A moment bootstrap for the site-dependent Hubbard model on the Lieb lattice at n = 1

Spin-½ electrons move on an infinite two-dimensional lattice with sites A, B and C in each cell. Each cell's bonds, with the far end's cell offset in brackets, are A–B, A–C, B–A(1,0), C–A(0,1). Coordination numbers are 4 for A, and 2 for B and C.

  H = −Σ_bonds t T_ij + Σ_sites (U/2) q_i²,

with T_ij = Σ_σ (c†_iσ c_jσ + h.c.) and q_i = n_i − 1. Here t = 1; U = 6 on A; U = 0 on B and C. There is n = 1 electron per site, and e is the ground-state energy per site. Which families of operators raise the lower bound on e most?

Bounds on e are rounded outwards (lower ones down, upper ones up). Gaps and percentages come from the rounded bounds.

For any operators O_a, the matrix ⟨O_a† O_b⟩ is positive semidefinite. The expectation values (moments) of a ground state averaged over the symmetries of H, particle–hole included, obey this. So the least energy of all symmetric moments that do, and that have the given density, is a lower bound, which a sum of squares certifies. Sites are named by position, so B10 is site B of cell (1,0). The equations of motion
  [c↑(A11), H] = −[c↑(B01) + c↑(C10) + c↑(B11) + c↑(C11)] + 6(n↓(A11) − ½) c↑(A11),
  [c↑(B00), H] = −[c↑(A00) + c↑(A10)]
suggest which O to try.

Positive density matrices on single bonds, kept throughout, give e ≥ −2.2132. At that optimum the amplitudes g = ⟨c†_i↑ c_j↑⟩ around site A have Σg² = 4 × 0.4914² ≈ 0.966, above Pauli's limit ⟨n↑⟩(1 − ⟨n↑⟩) = 0.500 × 0.500 ≈ 0.250. Operators are taken from windows: those of radius 0 to 4, counted in bonds, around the site B00 hold 1, 3, 9, 15 and 31 sites. Taking as O every c_i and c†_i in the largest window gives −1.2215. That optimum has Σg² = 4 × 0.241² ≈ 0.232. The site is empty, spin up, spin down or doubly occupied with probabilities 0.031, 0.469, 0.469 and 0.031, for which Cauchy–Schwarz allows 0.469(√0.031 + √0.031)² ≈ 0.058, so no state has these moments. Adding b_iσ = (2n_i,−σ − 1)c_iσ gives −0.8848. With windows of radius 0, 1, 2, 3 and 4 this bound is −2.2132, −1.6522, −0.9133, −0.8918 and −0.8848.

Upper bounds come from trial states. Uncorrelated sites, filled at random so as to minimize just the on-site terms, have energy 0. A Hartree–Fock state with no appreciable local spins and about equal densities on equivalent sites gives e ≤ −0.7774. Separate strips holding 15/16 of the bonds, in matrix-product states of bond dimension 120, give e ≤ −0.7713. A gap is the distance from a lower bound to −0.7774, relative to the energy 0.7774 gained over the uncorrelated sites.

Each round now tries every remaining family and keeps the best. One-site operators fill the window of radius 4, and the others that of radius 3, which has 14 bonds. Here a pair i, j is a bond; l is two bonds from i; S is the spin. Adjoints and all spin components are included. The 4-site ρ is the density matrix of the sites B01 C10 A11 B11. A ground state also has ⟨[H, O]⟩ = 0, which is tried for number-conserving O of low degree whose equation needs no new moments. Each entry is the rise of the rounded lower bound, in percent of the distance 0.1074 from −0.8848 to the upper bound, and 0 stands for anything under 0.05.
family | new moments at first | round 1 | round 2
{n_i, n_i², S_i, c†_i c_j} | 209 | 0 | 0
{c_i c_i, c_i c_j} | 71 | 0 | 0
q_i c_j | 104 | 0 | 0
S_i c_j | 128 | 0.2 | 0
c†_i c_j c_j | 104 | 0 | 0
S_i S_j | 54 | 0 | 0
S_i b_j | 128 | 0 | 0
q_i b_j | 104 | 0 | 0
c†_i c_l | 141 | 0 | 0
c_i c_l | 78 | 0 | 0
q_i c_l | 171 | 1.2 | 0.2
S_i c_l | 223 | 3.9 | kept
4-site ρ | 244 | 0 | 0
⟨[H, O]⟩ = 0 | 0 | 0 | 0

In the ladder each row adds to those above it. The last columns are some uncertified means at one optimum. Sums and limits use their unrounded values.
added | moments | largest matrix | seconds for this solve alone | lower bound | gap | q_i² on A | T_ij | S_i·S_j | Σg² | its Cauchy–Schwarz limit
bonds only | 8 | 4 | <0.1 | −2.2132 | 185% | 0.408 | 1.966 | −0.444 | 0.966 | 0.242
c_i | 17 | 31 | <0.1 | −1.2215 | 57% | 0.062 | 0.962 | −0.704 | 0.232 | 0.058
b_i | 54 | 62 | <0.1 | −0.8848 | 14% | 0.307 | 0.894 | −0.183 | 0.200 | 0.213
S_i c_l | 277 | 104 | 0.2 | −0.8806 | 13% | 0.313 | 0.895 | −0.221 | 0.200 | 0.215
q_i c_l | 552 | 146 | 0.6 | −0.8804 | 13% | 0.314 | 0.895 | −0.200 | 0.200 | 0.215
A spin with four neighbours has Σ_j S_i·S_j ≥ −1.5. In the row 'c_i', site A holds a spin with probability 0.938, which allows −1.407, yet the sum is −2.815. The later rows respect this to 0.01 at that site.

From the bound −0.8804 after round 2, leaving out c_i costs 0.8941; b_i costs 0.3411; S_i c_l costs 0.0031; q_i c_l costs 0.0002.

The gap 0.1030 of the best bound splits among the terms of H by the difference of their uncertified means:
term | coefficient per site | mean in the bound | in the best trial state | part of the gap
q_i² on A | 1 | 0.31359 | 0.50000 | 0.186
T_ij | −4/3 | 0.89543 | 0.95805 | −0.083

Result: −0.8804 ≤ e ≤ −0.7774, a gap of 13%.